Ground-state positivity for five Pauli strings on three qubits

Each site has a spin ½ with Pauli matrices X, Y, Z, and a string is a product of these. Without a trial state, bound ⟨O⟩ from below in every ground state, for
  (a) H = −X₁X₃ + Y₁Z₃ + 2Y₂Z₃ − 2Z₁X₂X₃ + 3Z₁Z₂Y₃
    O = Z₁X₂X₃
  (b) H = −2X₁X₃ + 2Y₁Z₃ − 2Y₂Z₃ + Z₁X₂X₃ + Z₁Z₂Y₃
    O = X₁X₃

Lower bounds are rounded down. Percentages come from the rounded numbers as printed.

(a) No operator A can lower a ground state's energy E₀, so ⟨A†[H, A]⟩ = ⟨A†(H − E₀)A⟩ ≥ 0. Write Re for the Hermitian part. A commutator with H has mean 0 in any eigenstate. Take
  A₁ = 2Z₂ − iZ₁Y₂X₃ − iX₂Z₃
    [H, A₁] = 2Y₁Y₂ + 2X₁X₂Y₃ + 8iX₂Z₃ + 8Z₁Y₃ − 8Z₂ + 8iZ₁Y₂X₃
    Re(A₁†[H, A₁]) = −32 + 4X₁X₃ − 32Y₂Z₃ + 32Z₁Z₂Y₃ + 32Z₁X₂X₃ − 4Y₁Z₂Z₃
  A₂ = Z₁X₂Y₃ − iY₂
    [H, A₂] = −4Z₁Z₂X₃ − 4iZ₃ + 6iY₂ − 6Z₁X₂Y₃
    Re(A₂†[H, A₂]) = −12 + 8Y₂Z₃ + 8Z₁X₂X₃ − 12Z₁Z₂Y₃
  i[H, Y₁X₂]/2 = Z₁X₂X₃ + 2Y₁Z₂Z₃ − 2X₁X₃, whose mean is 0
Let W = Re(A₁†[H, A₁]) + 4Re(A₂†[H, A₂]) + 2(i[H, Y₁X₂]/2), and compare it with O term by term:
operator | coefficient in W | in 66·O
Z₁X₂X₃ | 32 + 4·8 + 2 = 66 | 66
X₁X₃ | 4 + 2·(−2) = 0 | 0
Y₂Z₃ | −32 + 4·8 = 0 | 0
Z₁Z₂Y₃ | 32 + 4·(−12) = −16 | 0
Y₁Z₂Z₃ | −4 + 2·2 = 0 | 0
1 | −32 + 4·(−12) = −80 | 0
So 66·O = W + 80 + 16Z₁Z₂Y₃. As ⟨W⟩ ≥ 0 and no string's mean exceeds 1 in size, ⟨O⟩ ≥ (80 − 16)/66 = 32/33 ≥ 0.9696.

Numerically (uncertified) the mean is 0.970, of which the bound proves over 99%.

(b) Take
  A₁ = 11Y₂Z₃ − 5iX₁Y₂Y₃ + Z₁X₂X₃
    [H, A₁] = 44iX₁Y₂Y₃ − 20Y₂Z₃ + 4iY₁X₂ + 20X₁X₃ − 10Y₁Z₂Z₃
    Re(A₁†[H, A₁]) = −440 + 588X₁X₃ + 88Y₁Z₂Z₃ + 100Y₂Z₃ − 50Z₁X₂X₃ − 40Z₁Z₂Y₃
  i[H, X₁Y₂Y₃]/2 = 2Y₂Z₃ − 2X₁X₃ + Y₁Z₂Z₃, whose mean is 0
  i[H, Y₁X₂]/2 = 2Z₁X₂X₃ − 2Y₁Z₂Z₃ + X₁X₃, whose mean is 0
Let W = Re(A₁†[H, A₁]) − 50(i[H, X₁Y₂Y₃]/2) + 25(i[H, Y₁X₂]/2):
operator | in W | in 713·O
X₁X₃ | 588 − 50·(−2) + 25 = 713 | 713
Y₁Z₂Z₃ | 88 − 50 + 25·(−2) = −12 | 0
Y₂Z₃ | 100 − 50·2 = 0 | 0
Z₁X₂X₃ | −50 + 25·2 = 0 | 0
Z₁Z₂Y₃ | −40 | 0
1 | −440 | 0
So 713·O = W + 440 + 12Y₁Z₂Z₃ + 40Z₁Z₂Y₃. Thus ⟨O⟩ ≥ (440 − 12 − 40)/713 = 388/713 ≥ 0.5441.

Numerically the mean is 0.555, of which the bound proves 98%.